Eleven impenetrable particles of unequal masses

Point particles of masses 1, 3, 3, 3, 3, 3, 3, 3, 3, 3 and 3 keep that order in a hard box of length 1. H = −Σ(1/mᵢ)∂ᵢ², and ψ vanishes at every contact, so this is a billiard in an 11-simplex. Bound its ground energy E, in units of π².

Bounds are rounded outwards (lower ones down, upper ones up). Percentages come from the printed bounds.

Equal masses m are free fermions with E = 506/m, and adding mass lowers E, so 506/3 ≤ E ≤ 506.

Let s₀, …, s₁₁ be the gaps. Their product φ is positive, and its local energy Hφ/φ, whose minimum is a lower bound (Barta), is 2/(s₀s₁) + 2/(3s₁s₂) + 2/(3s₂s₃) + 2/(3s₃s₄) + 2/(3s₄s₅) + 2/(3s₅s₆) + 2/(3s₆s₇) + 2/(3s₇s₈) + 2/(3s₈s₉) + 2/(3s₉s₁₀) + 2/(3s₁₀s₁₁). Apply AM–GM with the weights (8, 3, 4, 4, 4, 4, 4, 4, 4, 4, 5)/48. The resulting monomial is least at s = (8, 11, 7, 8, 8, 8, 8, 8, 8, 8, 9, 5)/96, so π²E ≥ 8×48³/(5⁵·7⁷·8⁷²·9¹²·11¹¹·12³²·15⁵)^(1/48), or E ≥ 120.9.

Dropping the kinetic energy of every (k + 1)-th particle turns it into a wall that may stand anywhere. A block between walls costs e/length², and by Hölder the blocks together cost at least (Σ∛e)³. Unequal blocks are triangles and tetrahedra, certified by finite elements. Their e and all cube roots are rounded down.

k | frozen particles | blocks' masses and e | cost
1 | 1, 3, 5, 7, 9, 11 | (3) 1/3; (3) 1/3; (3) 1/3; (3) 1/3; (3) 1/3 | (0.693 + 0.693 + 0.693 + 0.693 + 0.693)³ ≥ 41.60
1 | 2, 4, 6, 8, 10 | (1) 1; (3) 1/3; (3) 1/3; (3) 1/3; (3) 1/3; (3) 1/3 | (1 + 0.693 + 0.693 + 0.693 + 0.693 + 0.693)³ ≥ 89.01
2 | 1, 4, 7, 10 | (3, 3) 5/3; (3, 3) 5/3; (3, 3) 5/3; (3) 1/3 | (1.185 + 1.185 + 1.185 + 0.693)³ ≥ 76.65
2 | 2, 5, 8, 11 | (1) 1; (3, 3) 5/3; (3, 3) 5/3; (3, 3) 5/3 | (1 + 1.185 + 1.185 + 1.185)³ ≥ 94.50
2 | 3, 6, 9 | (1, 3) 3.111; (3, 3) 5/3; (3, 3) 5/3; (3, 3) 5/3 | (1.459 + 1.185 + 1.185 + 1.185)³ ≥ 126.0
3 | 1, 5, 9 | (3, 3, 3) 14/3; (3, 3, 3) 14/3; (3, 3) 5/3 | (1.671 + 1.671 + 1.185)³ ≥ 92.77
3 | 2, 6, 10 | (1) 1; (3, 3, 3) 14/3; (3, 3, 3) 14/3; (3) 1/3 | (1 + 1.671 + 1.671 + 0.693)³ ≥ 127.6
3 | 3, 7, 11 | (1, 3) 3.111; (3, 3, 3) 14/3; (3, 3, 3) 14/3 | (1.459 + 1.671 + 1.671)³ ≥ 110.6
3 | 4, 8 | (1, 3, 3) 7.330; (3, 3, 3) 14/3; (3, 3, 3) 14/3 | (1.942 + 1.671 + 1.671)³ ≥ 147.5

Each particle moves in k of its k + 1 rows, so E ≥ 41.60 + 89.01 ≥ 130.6, E ≥ (76.65 + 94.50 + 126.0)/2 ≥ 148.5 and E ≥ (92.77 + 127.6 + 110.6 + 147.5)/3 ≥ 159.4. From above, try Πsᵃ, with a power a for each gap.

gap | adjacent Σ1/m | a | Σ(1/m)/(2a − 1) | mean s
s₀ | 1 | 7/4 | 2/5 | 4.5/49 = 0.092
s₁ | 1 + 1/3 = 4/3 | 2 | 4/9 | 5/49 = 0.102
s₂ | 1/3 + 1/3 = 2/3 | 3/2 | 1/3 | 4/49 = 0.082
s₃ | 1/3 + 1/3 = 2/3 | 3/2 | 1/3 | 4/49 = 0.082
s₄ | 1/3 + 1/3 = 2/3 | 3/2 | 1/3 | 4/49 = 0.082
s₅ | 1/3 + 1/3 = 2/3 | 3/2 | 1/3 | 4/49 = 0.082
s₆ | 1/3 + 1/3 = 2/3 | 3/2 | 1/3 | 4/49 = 0.082
s₇ | 1/3 + 1/3 = 2/3 | 3/2 | 1/3 | 4/49 = 0.082
s₈ | 1/3 + 1/3 = 2/3 | 3/2 | 1/3 | 4/49 = 0.082
s₉ | 1/3 + 1/3 = 2/3 | 3/2 | 1/3 | 4/49 = 0.082
s₁₀ | 1/3 + 1/3 = 2/3 | 3/2 | 1/3 | 4/49 = 0.082
s₁₁ | 1/3 | 5/4 | 2/9 | 3.5/49 = 0.071

With Σ(2a + 1) = 49 and the fourth column's sum, Dirichlet's integral gives π²E ≤ 48×47×(61/15)/4. A polynomial factor improves on it:

degree | terms | E ≤ | excess over 168.6 | time
0 | 1 | 232.4 | 38% | 10 ms
1 | 12 | 231.8 | 37% | 10 ms
2 | 78 | 214.4 | 27% | 30 ms
3 | 364 | 210.5 | 25% | 0.3 s

So 168.6 ≤ E ≤ 210.5, where the lower bound is the equal-mass one, which no later step beats. The last trial state has the mean gaps (0.092, 0.103, 0.082, 0.082, 0.082, 0.082, 0.082, 0.082, 0.082, 0.082, 0.081, 0.065), which as rounded add up to 0.997.